Quantum Max Cut on a polyhedron of 6 triangles and 6 quadrilaterals

On 11 qubits, hᵢⱼ = (1 − SWAPᵢⱼ)/2 projects on a singlet. Bound the top eigenvalue λ of Σ hᵢⱼ over the 21 edges 1–2, 1–5, 1–10, 2–3, 2–4, 2–9, 3–4, 3–7, 3–9, 4–5, 4–6, 5–6, 5–11, 6–7, 6–11, 7–8, 8–9, 8–10, 8–11, 9–10, 10–11.

Bounds are rounded outwards (lower ones down, upper ones up). Percentages come from the printed bounds, and the share of λ that the matching achieves is rounded down.

Any state's score bounds λ from below. A maximum cut, {1,4,7,9,11} | {2,3,5,6,8,10}, misses 2–3, 5–6, 8–10, and scores 18/2 as a product state. Singlets on the matching 1–2, 3–9, 4–6, 5–11, 7–8 leave 1/4 on the other edges, and score 5 + 16/4 = 9.

From above, a star of d edges has Σh ≤ (d+1)/2, so the positive parts of 2⟨h⟩ − 1 form a fractional matching. Its dual, yᵢ + yⱼ ≥ 1 with y = 1/2 on every vertex, gives λ ≤ (21 + 5.5)/2 = 13.25.

Squares of Hermitian operators are nonnegative, and expand by h² = h and {hᵢⱼ, hᵢₖ} = (hᵢⱼ + hᵢₖ − hⱼₖ)/2. Images are under the 12 symmetries generated by (4 9)(5 10)(6 8), (1 7)(2 3)(5 6)(8 10) and (2 5)(3 6)(9 11).
  (2 − (h₁,₂ + h₁,₅ + h₁,₁₀))² = 4 − 2(h₁,₂ + h₁,₅ + h₁,₁₀) − 0.5(h₂,₅ + h₂,₁₀ + h₅,₁₀), weight 60, 2 images
  (7 − 3(h₂,₄ + h₃,₄ + h₄,₅ + h₄,₆))² = 49 − 19.5(h₂,₄ + h₃,₄ + h₄,₅ + h₄,₆) − 4.5(h₂,₃ + h₂,₅ + h₂,₆ + h₃,₅ + h₃,₆ + h₅,₆), weight 4, 3 images
  (3 − 2(h₂,₃ + h₂,₄ + h₃,₄))² = 9 − 6(h₂,₃ + h₂,₄ + h₃,₄), weight 7, 6 images
The weighted sum is ≥ 0, with constant 2×60×4 + 3×4×49 + 6×7×9 = 1446. Dropping non-edges, each coefficient of −h should reach 120:
  1–2, 1–5, 1–10, 3–7, 6–7, 7–8: 60×2 = 120
  2–3, 5–6, 8–10: 2×4×4.5 + 2×7×6 = 120
  12 edges like 2–4: 4×19.5 + 7×6 = 120
So λ ≤ 1446/120 = 12.05.

Diagonalization certifies 11.31751 ≤ λ ≤ 11.31752. Measured from the lower end, the stars are 17% off and these squares 6.5%. At level k of a hierarchy, a semidefinite program finds the best sum of squares of degree-k polynomials in Paulis or swaps:
  Pauli level 1 (10 moments): λ ≤ 16.5001, 46% off
  swap level 1 (116 moments): λ ≤ 11.5535, 2.1% off
  Pauli level 2 (116 moments, 0.1 s): λ ≤ 11.4206, 0.91% off
  swap level 1 plus products of two edges (588 moments, 1 s): λ ≤ 11.31752, <0.001% off

Uncertified ⟨h⟩ at swap level 1 (in brackets, the top eigenstate), for one edge of each symmetry class: 0.65 (0.66) on 1–2, 0.28 (0.07) on 2–3, 0.57 (0.60) on 2–4. The relaxation puts 17.797 on the 55 pairs within {1…11}, where a total spin ≥ 1/2 allows (11 − 1)(11 + 3)/8 = 17.5. That constraint alone gives 11.4494, closing 44% of the gap.

Total spin 11/2 scores 0. For each lower total spin S, the top eigenvalue, and its bound from swap level 1 with ⟨hS²⟩ = S(S+1)⟨h⟩ imposed:
  S = 9/2, irrep [10,1], dimension 11 − 1 = 10: x/2 ≈ 3.366, where x² − 10x + 22 = 0; bound 3.461
  S = 7/2, irrep [9,2], dimension 55 − 11 = 44: 6.287; bound 6.528
  S = 5/2, irrep [8,3], dimension 165 − 55 = 110: 8.617; bound 8.858
  S = 3/2, irrep [7,4], dimension 330 − 165 = 165: 10.268; bound 10.489
  S = 1/2, irrep [6,5], dimension 462 − 330 = 132: 11.318; bound 11.450
Only S = 1/2 has a bound reaching λ.

By the printed squares alone, the matching achieves 9/12.05 ≥ 74.6% of λ.